# A lower bound for every wave function made of electron pairs in fixed orbitals: 6 electrons in 5 orbitals of the molecule NN(O)O with its H5–N1–N2–O3 dihedral at 150°

The molecule H₄N₂O₂ (SMILES NN(O)O, with its heavy atoms numbered from the left), turned about its N1–N2 bond so that the dihedral H5–N1–N2–O3 is 150° (from 43°). Bond lengths in Å: N1–N2 1.37; N1–H5 1.02. We keep 6 electrons in 5 localized RHF/6-31G orbitals, and freeze the other 28. Filled in the mean field: 1 = σ(N1–N2), 2 = σ(N1–H5), 3 = sp(N1). Empty: 4 = σ*(N1–N2), 5 = σ*(N1–H5). Only h_pp and the Coulomb and exchange integrals are kept, as no others matter below.

H = Σ h_pq E_pq + ½ Σ (pq|rs) (E_pq E_rs − δ_qr E_ps), where E_pq = a†_p↑ a_q↑ + a†_p↓ a_q↓. It is defined by these rounded integrals, in millihartree, with h_pq = h_qp and (pq|rs) = (qp|rs) = (rs|pq). Any others are zero.
h11 = −3698, h22 = −3575, h33 = −3235, h44 = −2681, h55 = −2437
(11|11) = 785, (11|22) = 465, (11|33) = 511, (11|44) = 719, (11|55) = 429, (22|22) = 764, (22|33) = 536, (22|44) = 487, (22|55) = 677, (33|33) = 719, (33|44) = 535, (33|55) = 496, (44|44) = 714, (44|55) = 451, (55|55) = 665
(12|12) = 22, (13|13) = 31, (14|14) = 190, (15|15) = 18, (23|23) = 42, (24|24) = 28, (25|25) = 170, (34|34) = 34, (35|35) = 27, (45|45) = 22

Proved bounds are rounded outwards, the gaps between them come from the printed numbers, and a number after “at most” is rounded up. Means, estimates and other approximate numbers below are rounded one at a time, so a list of them can miss its exact total in the last digit, and one that shows as zero may just be small.

Let E be the lowest energy of 6 electrons among states in which each of these orbitals is either empty or doubly occupied (seniority zero). They include perfect pairing, the antisymmetrized geminal power and pair coupled cluster in these orbitals, so a lower bound on E limits the expectation value of H in any of those wave functions.

## Pairs as hard-core bosons

Let b_p = a_p↓ a_p↑ and N_p = b_p†b_p, which is 0 or 1. The b of different orbitals commute, and b_p b_p† = 1 − N_p. On these states
H = Σ_p (2 h_pp + (pp|pp)) N_p + Σ_{p<q} (4 (pp|qq) − 2 K_pq) N_p N_q + Σ_{p<q} K_pq (b_p†b_q + b_q†b_p),
with K_pq = (pq|pq). Count departures from the mean-field state Φ by x_i = 1 − N_i for its filled orbitals and x_a = N_a for its empty ones. Then the first two sums are
D = −12890 + 2813 x1 + 2510 x2 + 1709 x3 + 1812 x4 + 1769 x5 + 1816 x1x2 + 1982 x1x3 − 2496 x1x4 − 1680 x1x5 + 2060 x2x3 − 1892 x2x4 − 2368 x2x5 − 2072 x3x4 − 1930 x3x5 + 1760 x4x5

## A trial state

Moving a pair from i to a raises D by some Δ. If that were the only excitation, it would have the amplitude −t, with t = K/(Δ/2 + √(Δ²/4 + K²)), and would lower the energy by K t. These are the main ones.

| i → a | K | Δ | t | K t |
| --- | --- | --- | --- | --- |
| 1 → 4 | 190 | 2129 | 0.0885 | 16.8 |
| 1 → 5 | 18 | 2902 | 0.006 | 0.1 |
| 2 → 4 | 28 | 2430 | 0.012 | 0.3 |
| 2 → 5 | 170 | 1911 | 0.088 | 15.0 |
| 3 → 4 | 34 | 1449 | 0.023 | 0.8 |
| 3 → 5 | 27 | 1548 | 0.017 | 0.5 |

Tuning the amplitudes numerically for the lowest energy gives
ψ = exp(−0.09 b4†b1 − 0.01 b4†b2 − 0.09 b5†b2 − 0.02 b4†b3 − 0.01 b5†b3) Φ.
Summing exactly over its 9 configurations gives ⟨x⟩ ≈ (0.008, 0.008, 0.000, 0.009, 0.008). D has the mean −12856.5 and the hops −66.4, both rounded up, so E ≤ −12922.9.

## A nearly linear bound on D

The squares will need a positive multiple of each x, so first get rid of most of D's products. They are large, but they are nearly those of the square of the total charge. With y_i = −x_i and y_a = x_a, the sum Σ y is zero, so we may subtract (Σ λ_p y_p)(Σ y). That takes λ_p + λ_q from the coefficient of each y_p y_q, and λ_p from that of x_p, as x² = x. If every y_p y_q had the same coefficient, taking each λ to be half of it would remove them all. In general we tune the λ numerically for the best final bound, together with the bounds on the products that remain. That tuning allows the square of any combination of the b, or of the b†, and not only the simpler squares in the next section. Tuning the λ, with general squares and nothing rounded, reaches a lower bound of about −12923.2 (computed, not proved). With
λ = (867, 945, 1115, 947, 813),
D = −12890 + 1946 x1 + 1565 x2 + 594 x3 + 865 x4 + 956 x5 + 4 x1x2 − 682 x1x4 − 610 x2x5 − 10 x3x4 − 2 x3x5
Drop the positive products. Bound each negative one by its own x, using x_p (1 − x_q) ≥ 0:
−682 x1x4 ≥ −682 x1, −610 x2x5 ≥ −610 x2, −10 x3x4 ≥ −10 x3, −2 x3x5 ≥ −2 x3
That leaves
D ≥ −12890 + 1264 x1 + 955 x2 + 582 x3 + 865 x4 + 956 x5

## Squares that vanish to first order

To first order in its amplitudes, a state like ψ is annihilated by B_i = b_i† + Σ_a t_ia b_a† and by B_a = b_a + Σ_i t_ia b_i. Subtract Σ z_p B_p†B_p from H. That removes the hop between i and a exactly if t_ia = K_ia/(z_i + z_a). The squares of the B also contain z_p x_p + r_p (1 − x_p), where r_p = Σ_q z_q t_pq², which we round up, and the r are what lowers the bound. A hop c between two filled or two empty orbitals becomes a square when |c| (x_p + x_q) is added, so that is taken from the x too. The z should be as large as all this allows. Subtracting μ Σ y trades the filled orbitals' coefficients against the empty ones'. The numerically tuned value μ = 173 leaves room for
z = (1392, 1073, 685, 685, 773)
B1 = b1† + (190/2077) b4† + (18/2165) b5†
B2 = b2† + (28/1758) b4† + (170/1846) b5†
B3 = b3† + (34/1370) b4† + (27/1458) b5†
B4 = b4 + (190/2077) b1 + (28/1758) b2 + (34/1370) b3
B5 = b5 + (18/2165) b1 + (170/1846) b2 + (27/1458) b3

The squares' cross terms also change the hops between two filled or two empty orbitals, to c = K_pq − Σ_s z_s t_ps t_qs. The table below adds up their unrounded sizes for each orbital, and rounds up. The c are about
20.4 for 1–2, 29.3 for 1–3, 40.4 for 2–3, 19.1 for 4–5

| orbital | coefficient of x, with μ | z | r | sizes of its leftover hops | what is left |
| --- | --- | --- | --- | --- | --- |
| 1 | 1437 | 1392 | 5.79 | 49.8 | 0.99 |
| 2 | 1128 | 1073 | 6.73 | 60.9 | 0.83 |
| 3 | 755 | 685 | 0.69 | 69.8 | 0.89 |
| 4 | 692 | 685 | 12.35 | 19.1 | 0.25 |
| 5 | 783 | 773 | 9.44 | 19.1 | 0.34 |

No leftover is negative. Hence E ≥ −12890 − 5.79 − 6.73 − 0.69 − 12.35 − 9.44 = −12925.

The lower bound is at most 2.1 below the upper bound. Evaluating each nonnegative part in ψ shows where that slack lies.

| part | slack |
| --- | --- |
| the squares for the filled orbitals | 0.2 |
| the squares for the empty orbitals | 0.2 |
| the squares for the leftover hops | 1.5 |
| the products that were dropped or bounded | 0.1 |
| the leftover terms in x, and rounding | 0.0 |
| rounding of the total and of the rows above | 0.1 |

## Putting the other hops to work

A hop K between two filled or two empty orbitals was paid for by the plain square of b_p + b_q or its adjoint, which doesn't vanish on ψ. Use the square of B_p + B_q instead. It pays for part of the main hops as well, and should win back up to about K Σ_s (t_ps + t_qs)².

| hop | K | estimated gain |
| --- | --- | --- |
| 1–2 | 22 | 0.5 |
| 1–3 | 31 | 0.4 |
| 2–3 | 42 | 0.6 |
| 4–5 | 22 | 0.5 |

Do this for 1–2, 1–3, 2–3 and 4–5. So subtract Σ Z_pq B_p†B_q, where the matrix Z has z on its diagonal and these K off it, and is positive definite. The amplitudes must now solve Σ_j Z_ij t_ja + Σ_b t_ib Z_ba = K_ia, and r_p = Σ t_pq Z_qs t_sp. With μ = 147, take
z = (1413, 1105, 726, 726, 815)
B1 = b1† + 0.0883 b4† + 0.0061 b5†
B2 = b2† + 0.0127 b4† + 0.088 b5†
B3 = b3† + 0.0209 b4† + 0.0147 b5†
B4 = b4 + 0.0883 b1 + 0.0127 b2 + 0.0209 b3
B5 = b5 + 0.0061 b1 + 0.088 b2 + 0.0147 b3

The squares' cross terms also change the hops between two filled or two empty orbitals, to c = K_pq − Z_pq − Σ t_ps Z_su t_uq. The table below adds up their unrounded sizes for each orbital, and rounds up. The c are about
−1.4 for 1–2, −1.4 for 1–3, −1.3 for 2–3, −2.5 for 4–5

| orbital | coefficient of x, with μ | z | r | sizes of its leftover hops | what is left |
| --- | --- | --- | --- | --- | --- |
| 1 | 1411 | 1413 | 5.72 | 2.9 | 0.82 |
| 2 | 1102 | 1105 | 6.48 | 2.8 | 0.68 |
| 3 | 729 | 726 | 0.51 | 2.8 | 0.71 |
| 4 | 718 | 726 | 11.7 | 2.6 | 1.1 |
| 5 | 809 | 815 | 8.91 | 2.6 | 0.31 |

No leftover is negative. Rounding the amplitudes leaves hops between filled and empty orbitals whose sizes add up to at most 0.23. Hence E ≥ −12890 − 5.72 − 6.48 − 0.51 − 11.7 − 8.91 − 0.23 = −12923.55.

The lower bound is at most 0.7 below the upper bound. Evaluating each nonnegative part in ψ shows where that slack lies.

| part | slack |
| --- | --- |
| the squares for the filled orbitals | 0.1 |
| the squares for the empty orbitals | 0.1 |
| the squares for the leftover hops | 0.1 |
| the products that were dropped or bounded | 0.1 |
| the leftover terms in x, and rounding | 0.3 |

## Testing a natural-orbital functional

Piris's functional PNOF7 prescribes the means of x_p x_q and b_p†b_q directly, without a wave function. Pair the orbitals as 1–4 and 2–5, and let φ_p = √(⟨x_p⟩(1 − ⟨x_p⟩)). The two orbitals of a pair are excited together, with ⟨b_i†b_a⟩ = −φ_i. Orbitals of different pairs are excited independently, and yet have ⟨b_p†b_q⟩ = −φ_p φ_q. With ⟨x⟩ = 0.008 and 0.008 for the pairs, which is near its minimum, and 0 for any other orbital, its energy is about −12923.2. That is above the proved bound, so this test doesn't rule these means out.

## Result

So, rounding outwards, −12923.6 ≤ E ≤ −12922.9 is proved for this Hamiltonian. The window is 0.7 millihartree wide, against the 32.9 by which the upper bound lies below the mean-field determinant. Diagonalizing in floating point gives E ≈ −12923.1, which isn't part of the proof.

# The same method for 8 electrons in 6 orbitals of methyl vinyl ether with its O–C3–C4–H9 dihedral at 150°

Methyl vinyl ether (C₃H₆O, SMILES COC=C, with its heavy atoms numbered from the left), turned about its C3–C4 bond so that the dihedral O–C3–C4–H9 is 150° (from 180°). Bond lengths in Å: C3–C4 1.32; C4–H9 1.07. We keep 8 electrons in 6 delocalized RHF/6-31G orbitals, named by their main parts, and freeze the other 24. Filled in the mean field: 1 = sp(O), 2 = σ(C4–H9), 3 = p(O) + π(C3–C4), 4 = p(O) − π(C3–C4). Empty: 5 = π*(C3–C4), 6 = σ*(C4–H9). Only h_pp and the Coulomb and exchange integrals are kept, as no others matter below.

H = Σ h_pq E_pq + ½ Σ (pq|rs) (E_pq E_rs − δ_qr E_ps), where E_pq = a†_p↑ a_q↑ + a†_p↓ a_q↓. It is defined by these rounded integrals, in units of 10 millihartree, with h_pq = h_qp and (pq|rs) = (qp|rs) = (rs|pq). Any others are zero.
h11 = −378, h22 = −285, h33 = −338, h44 = −271, h55 = −244, h66 = −193
(11|11) = 86, (11|22) = 21, (11|33) = 61, (11|44) = 33, (11|55) = 30, (11|66) = 19, (22|22) = 65, (22|33) = 22, (22|44) = 36, (22|55) = 38, (22|66) = 63, (33|33) = 61, (33|44) = 36, (33|55) = 35, (33|66) = 21, (44|44) = 41, (44|55) = 43, (44|66) = 36, (55|55) = 49, (55|66) = 38, (66|66) = 65
(12|12) = 3, (13|13) = 7, (14|14) = 2, (15|15) = 1, (23|23) = 1, (24|24) = 2, (25|25) = 3, (26|26) = 15, (34|34) = 9, (35|35) = 5, (45|45) = 12, (46|46) = 1, (56|56) = 2

Let E be the lowest energy of 8 electrons among states in which each of these orbitals is either empty or doubly occupied (seniority zero).

## Pairs as hard-core bosons

On these states
H = Σ_p (2 h_pp + (pp|pp)) N_p + Σ_{p<q} (4 (pp|qq) − 2 K_pq) N_p N_q + Σ_{p<q} K_pq (b_p†b_q + b_q†b_p),
with K_pq = (pq|pq). Count departures from the mean-field state Φ by x_i = 1 − N_i for its filled orbitals and x_a = N_a for its empty ones. Then the first two sums are
D = −1503 + 234 x1 + 201 x2 + 173 x3 + 107 x4 + 103 x5 + 203 x6 + 78 x1x2 + 230 x1x3 + 128 x1x4 − 118 x1x5 − 76 x1x6 + 86 x2x3 + 140 x2x4 − 146 x2x5 − 222 x2x6 + 126 x3x4 − 130 x3x5 − 84 x3x6 − 148 x4x5 − 142 x4x6 + 148 x5x6

## A trial state

| i → a | K | Δ | t | K t |
| --- | --- | --- | --- | --- |
| 1 → 5 | 1 | 219 | 0.0046 | 0.00 |
| 2 → 5 | 3 | 158 | 0.019 | 0.06 |
| 2 → 6 | 15 | 182 | 0.082 | 1.23 |
| 3 → 5 | 5 | 146 | 0.034 | 0.17 |
| 4 → 5 | 12 | 62 | 0.187 | 2.24 |
| 4 → 6 | 1 | 168 | 0.006 | 0.01 |

Tuning the amplitudes numerically for the lowest energy gives
ψ = exp(−0.02 b5†b2 − 0.08 b6†b2 − 0.02 b5†b3 − 0.18 b5†b4) Φ.
Summing exactly over its 7 configurations gives ⟨x⟩ ≈ (0.000, 0.007, 0.000, 0.031, 0.032, 0.006). D has the mean −1499.78 and the hops −6.79, both rounded up, so E ≤ −1506.57.

## A nearly linear bound on D

With y_i = −x_i and y_a = x_a, the sum Σ y is zero, so we may subtract (Σ λ_p y_p)(Σ y). Tuning the λ, with general squares and nothing rounded, reaches a lower bound of about −1506.59 (computed, not proved). With
λ = (41, 69, 17, 71, 77, 71),
D = −1503 + 193 x1 + 132 x2 + 156 x3 + 36 x4 + 26 x5 + 132 x6 − 32 x1x2 + 172 x1x3 + 16 x1x4 + 36 x1x6 − 82 x2x6 + 38 x3x4 − 36 x3x5 + 4 x3x6
Drop the positive products. Bound each negative one by its own x, using x_p (1 − x_q) ≥ 0:
−32 x1x2 ≥ −32 x1, −82 x2x6 ≥ −82 x6, −36 x3x5 ≥ −36 x3
That leaves
D ≥ −1503 + 161 x1 + 132 x2 + 120 x3 + 36 x4 + 26 x5 + 50 x6

## Squares that vanish to first order

Subtract Σ z_p B_p†B_p from H. That removes the hop between i and a exactly if t_ia = K_ia/(z_i + z_a). The numerically tuned value μ = 0 leaves room for
z = (149, 126.5, 103.2, 24.8, 25.8, 49.1)
B1 = b1† + (1/174.8) b5†
B2 = b2† + (3/152.3) b5† + (15/175.6) b6†
B3 = b3† + (5/129) b5†
B4 = b4† + (12/50.6) b5† + (1/73.9) b6†
B5 = b5 + (1/174.8) b1 + (3/152.3) b2 + (5/129) b3 + (12/50.6) b4
B6 = b6 + (15/175.6) b2 + (1/73.9) b4

The squares' cross terms also change the hops between two filled or two empty orbitals, to c = K_pq − Σ_s z_s t_ps t_qs. The table below adds up their unrounded sizes for each orbital, and rounds up. The c are about
3.00 for 1–2, 6.99 for 1–3, 1.96 for 1–4, 0.98 for 2–3, 1.82 for 2–4, 8.76 for 3–4, 1.71 for 5–6

| orbital | coefficient of x, with μ | z | r | sizes of its leftover hops | what is left |
| --- | --- | --- | --- | --- | --- |
| 1 | 161 | 149 | 0.001 | 11.96 | 0.041 |
| 2 | 132 | 126.5 | 0.369 | 5.81 | 0.059 |
| 3 | 120 | 103.2 | 0.039 | 16.74 | 0.099 |
| 4 | 36 | 24.8 | 1.461 | 12.56 | 0.101 |
| 5 | 26 | 25.8 | 1.604 | 1.71 | 0.094 |
| 6 | 50 | 49.1 | 0.928 | 1.71 | 0.118 |

No leftover is negative. Hence E ≥ −1503 − 0.001 − 0.369 − 0.039 − 1.461 − 1.604 − 0.928 = −1507.402.

The lower bound is at most 0.84 below the upper bound.

| part | slack |
| --- | --- |
| the squares for the filled orbitals | 0.13 |
| the squares for the empty orbitals | 0.11 |
| the squares for the leftover hops | 0.58 |
| the products that were dropped or bounded | 0.00 |
| the leftover terms in x, and rounding | 0.01 |
| rounding of the total and of the rows above | 0.01 |

## Putting the other hops to work

A hop K between two filled or two empty orbitals was paid for by the plain square of b_p + b_q or its adjoint, which doesn't vanish on ψ. Use the square of B_p + B_q instead.

| hop | K | estimated gain |
| --- | --- | --- |
| 1–2 | 3 | 0.02 |
| 1–3 | 7 | 0.01 |
| 1–4 | 2 | 0.12 |
| 2–3 | 1 | 0.01 |
| 2–4 | 2 | 0.15 |
| 3–4 | 9 | 0.69 |
| 5–6 | 2 | 0.15 |

Do this for 1–4, 2–4, 3–4 and 5–6, and skip any hop whose estimate is under 5% of the largest. So subtract Σ Z_pq B_p†B_q, where the matrix Z has z on its diagonal and these K off it, and is positive definite. The amplitudes must now solve Σ_j Z_ij t_ja + Σ_b t_ib Z_ba = K_ia, and r_p = Σ t_pq Z_qs t_sp. With μ = −5, take
z = (145.9, 123.2, 106.8, 31.7, 32, 55.6)
B1 = b1† + 0.0036 b5† − 0.0001 b6†
B2 = b2† + 0.0159 b5† + 0.0837 b6†
B3 = b3† + 0.0241 b5† − 0.0006 b6†
B4 = b4† + 0.1842 b5† + 0.0054 b6†
B5 = b5 + 0.0036 b1 + 0.0159 b2 + 0.0241 b3 + 0.1842 b4
B6 = b6 − 0.0001 b1 + 0.0837 b2 − 0.0006 b3 + 0.0054 b4

The squares' cross terms also change the hops between two filled or two empty orbitals, to c = K_pq − Z_pq − Σ t_ps Z_su t_uq. The table below adds up their unrounded sizes for each orbital, and rounds up. The c are about
3.00 for 1–2, 7.00 for 1–3, −0.02 for 1–4, 0.99 for 2–3, −0.15 for 2–4, −0.14 for 3–4, −0.23 for 5–6

| orbital | coefficient of x, with μ | z | r | sizes of its leftover hops | what is left |
| --- | --- | --- | --- | --- | --- |
| 1 | 156 | 145.9 | 0.001 | 10.02 | 0.081 |
| 2 | 127 | 123.2 | 0.403 | 4.14 | 0.063 |
| 3 | 115 | 106.8 | 0.019 | 8.13 | 0.089 |
| 4 | 31 | 31.7 | 1.092 | 0.32 | 0.072 |
| 5 | 31 | 32 | 1.265 | 0.23 | 0.035 |
| 6 | 55 | 55.6 | 0.866 | 0.23 | 0.036 |

No leftover is negative. Rounding the amplitudes leaves hops between filled and empty orbitals whose sizes add up to at most 0.027. Hence E ≥ −1503 − 0.001 − 0.403 − 0.019 − 1.092 − 1.265 − 0.866 − 0.027 = −1506.673.

The lower bound is at most 0.11 below the upper bound.

| part | slack |
| --- | --- |
| the squares for the filled orbitals | 0.01 |
| the squares for the empty orbitals | 0.01 |
| the squares for the leftover hops | 0.05 |
| the products that were dropped or bounded | 0.00 |
| the leftover terms in x, and rounding | 0.04 |

## Testing a natural-orbital functional

Piris's functional PNOF7 prescribes the means of x_p x_q and b_p†b_q directly, without a wave function. Pair the orbitals as 2–6 and 4–5, and let φ_p = √(⟨x_p⟩(1 − ⟨x_p⟩)). With ⟨x⟩ = 0.008 and 0.037 for the pairs, which is near its minimum, and 0 for any other orbital, its energy is about −1506.72. That is below the bound, so no paired state has these means, and some part of the proof must be negative for them.

| part | value for PNOF7 |
| --- | --- |
| the squares for the filled orbitals | −0.07 |
| the squares for the empty orbitals | −0.08 |
| the squares for the leftover hops | 0.07 |
| the products that were dropped or bounded | 0.00 |
| the leftover terms in x, and rounding | 0.04 |
| rounding of the total and of the rows above | −0.01 |

## Result

So, rounding outwards, −1506.68 ≤ E ≤ −1506.57 is proved for this Hamiltonian. The window is 0.11 wide (about 1.1 millihartree), against the 3.57 by which the upper bound lies below the mean-field determinant. Diagonalizing in floating point gives E ≈ −1506.58, which isn't part of the proof.